The lowest energy per electron in the attractive Hubbard model on a chain with four-rings, hexagons and four sites per cell

Spin-½ electrons move on an infinite one-dimensional lattice with sites A, B, C and D in each cell. Each cell's bonds, with the far end's cell offset in brackets, are of four types:
  α: A–B, B–D(1)
  β: A–C, D–C(1)
  γ: A–D
  δ: B–B(1)
Coordination numbers are 3 for A and D, 4 for B, and 2 for C.

  H = −Σ_bonds t T_ij + Σ_sites U d_i,

with T_ij = Σ_σ (c†_iσ c_jσ + h.c.), n_i = n_i↑ + n_i↓ and d_i = n_i↑ n_i↓. Here t = 1 and U = −2. What is the least x = x_c for which H + xN ≥ 0 at every electron number N? Then −x_c is the infimum of the energy per electron.

Bounds are rounded outwards (lower ones down, upper ones up), and Lanczos's values of Δ up. Percentages come from the printed bounds.

A lower bound on x_c. A pair of energy Δ shows that x_c ≥ −Δ/2. At wave number k the one-electron levels solve ε⁴ + (2 cos k)ε³ − 5ε² − (2 cos k)ε + 4 = 0. Apply c†_A↑ c†_A↓ + 2 c†_B↑ c†_B↓ + c†_D↑ c†_D↓, summed over the cells R with phase exp(ikR) at k = 0, to the empty lattice. Lanczos's recursion from this state has the diagonal elements −2, 0, −16/413, ≈0.068773, ≈−0.14450 and squared couplings 40/3, 413/30, ≈12.449, ≈8.3239. Numbers marked ≈ are rounded from exact fractions, which the later steps use. Two vectors give Δ = −1 − √(1 + 40/3) ≤ −4.7859, and further ones −5.8422, −6.2990 and −6.4412.
A larger basis has every configuration, up to translation, that H reaches in a few steps from a pair within one site. With 160 of them, the lowest Δ is about −6.569 at k = 0, −6.476 at π/6, −6.209 at π/3, −5.808 at π/2, −5.345 at 2π/3, −4.940 at 5π/6 and −4.757 at π. At k = 0 the proved bounds are:
steps | configurations | x_c is at least
1 | 16 | 2.4142
2 | 38 | 2.9234
3 | 66 | 3.1761
4 | 96 | 3.2371
6 | 160 | 3.2845
9 | 256 | 3.2959
12 | 352 | 3.2976
One electron at k = 0 has energy at most −3.2360, so x_c ≥ 3.236, which is no better.

An upper bound. Spread the terms of one cell of H + xN over equivalent places in a cluster operator h, or in several (I, II, …). The whole is then a positive sum of symmetric copies of these, so if the empty state is lowest in each, it is an exact ground state. The table has the least x for which this was proved, with each type of term's total shared equally and with the shares optimized. In equal sharing, each of several clusters counts once for every symmetric copy that it has per cell. The equivalent sites are A ~ D. Sites are named by position, so B1 is site B of cell 1.
row | sites | bonds | equal weights | optimized | excess over 3.2976 | seconds
(a) | A0 D0; A0 B0; A0 C0; B0 B1 | 1γ; 1α; 1β; 1δ | 4.532 | 3.673 | 11% | 0.1
(b) | A0 B0 D0; A0 C0 D0; B0 A1 B1 | 1α 1γ; 1β 1γ; 1α 1δ | 4.486 | 3.589 | 8.8% | 0.3
(c) | A0 C0 D0; B0 A1 B1 | 1β 1γ; 1α 1δ | 4.452 | 3.594 | 9.0% | 0.1
(d) | B0 A1 B1 D1; A0 B0 D0 C1 | 2α 1γ 1δ; 1α 1β 1γ | 5.200 | 3.548 | 7.6% | 0.2
(e) | A0 B0 C0 D0; A0 B0 B1 D1 | 1α 1β 1γ; 2α 1δ | 4.229 | 3.549 | 7.6% | 0.2
(f) | B0 A1 B1 C1 D1 | 2α 1β 1γ 1δ | 3.573 | 3.532 | 7.1% | 0.1
(g) | B0 A1 B1 C1 D1 C2 | 2α 2β 1γ 1δ | 3.523 | 3.523 | 6.8% | 0.2
(h) | A0 B0 D0 A1 B1 C1 D1 | 3α 2β 2γ 1δ | 3.588 | 3.484 | 5.7% | 1
(i) | B0 D0 A1 B1 C1 D1 C2 | 2α 3β 1γ 1δ | 3.950 | 3.499 | 6.1% | 1

Row (a), with sites numbered from 1 as listed, has bonds γ 12 in I, α 12 in II, β 12 in III and δ 12 in IV. At x = 3.68, take
  h on I = −T_12 + 2.005(n_1 + n_2)/2.
  h on II = −2 T_12 − 4.272 d_1 + 0.538 d_2 + 4.261 n_1 + 0.944 n_2.
  h on III = −2 T_12 + 0.272 d_1 − 2 d_2 + 1.094 n_1 + 3.68 n_2.
  h on IV = −T_12 − 2.538(d_1 + d_2)/2 + 2.736(n_1 + n_2)/2.
With 1, 2, … electrons the lowest levels are all positive: about 0.003, 0.005, 2.01, 4.01 on I; 0.004, 0.009, 3.81, 6.68 on II; 0.005, 0.01, 4.29, 7.82 on III; 0.37, 0.003, 1.84, 2.93 on IV. So x_c ≤ 3.68. The table's 3.673 has a separate certificate, not shown, with less rounded coefficients.

Row (b) has bonds α 12, γ 13 in I, β 12, γ 13 in II and α 23, δ 13 in III. At x = 3.59, take
  h on I = −0.326 T_12 − T_13 − 1.088 d_1 − 0.496 d_3 + 0.095 d_2 + 1.777 n_1 + 1.087 n_3 + 0.125 n_2.
  h on II = −2 T_12 + 0.304 d_1 − 2 d_2 + 1.116 n_1 + 0.001 n_3 + 3.59 n_2.
  h on III = −1.674 T_23 − T_13 − 2.72 d_2 + 0.349 d_1 − 2.444 d_3 + 3.199 n_2 + 0.634 n_1 + 2.831 n_3.
The levels are all positive: about 0.0008, 0.001, 0.35, 0.65, 2.81, 4.49 on I; 0.001, 0.002, 0.003, 0.005, 4.21, 7.72 on II; 0.09, 0.001, 1.26, 2.41, 6.04, 8.51 on III. So x_c ≤ 3.59. The table's 3.589 has a separate certificate.

Row (d) has bonds α 14 23, γ 24, δ 13 in I and α 12, β 34, γ 13 in II. At x = 3.55, take
  h on I = −2(T_14 + T_23)/2 − T_24 − T_13 − 4.322(d_2 + d_4)/2 − 2(d_1 + d_3)/2 + 5.969(n_2 + n_4)/2 + 3.549(n_1 + n_3)/2.
  h on II = −2 T_34 + 0.322 d_3 − 2 d_4 + 0.002 n_1 + 1.129 n_3 + 0.001 n_2 + 3.55 n_4.
The levels are all positive: about 0.21, 0.002, 1.86, 3.14, 5.23, 6.53, 9.91, 12.71 on I; 0.001, 0.002, 0.004, 0.006, 0.008, 0.01, 4.18, 7.69 on II. So x_c ≤ 3.55. The table's 3.548 has a separate certificate.

Row (h) is best, and equal weights reach only 3.523. Result: 3.2976 ≤ x_c ≤ 3.484. So no larger complex can lie more than 0.1864 per electron below the best of the trial states. The upper bound comes from row (h), by a separate certificate that is not shown.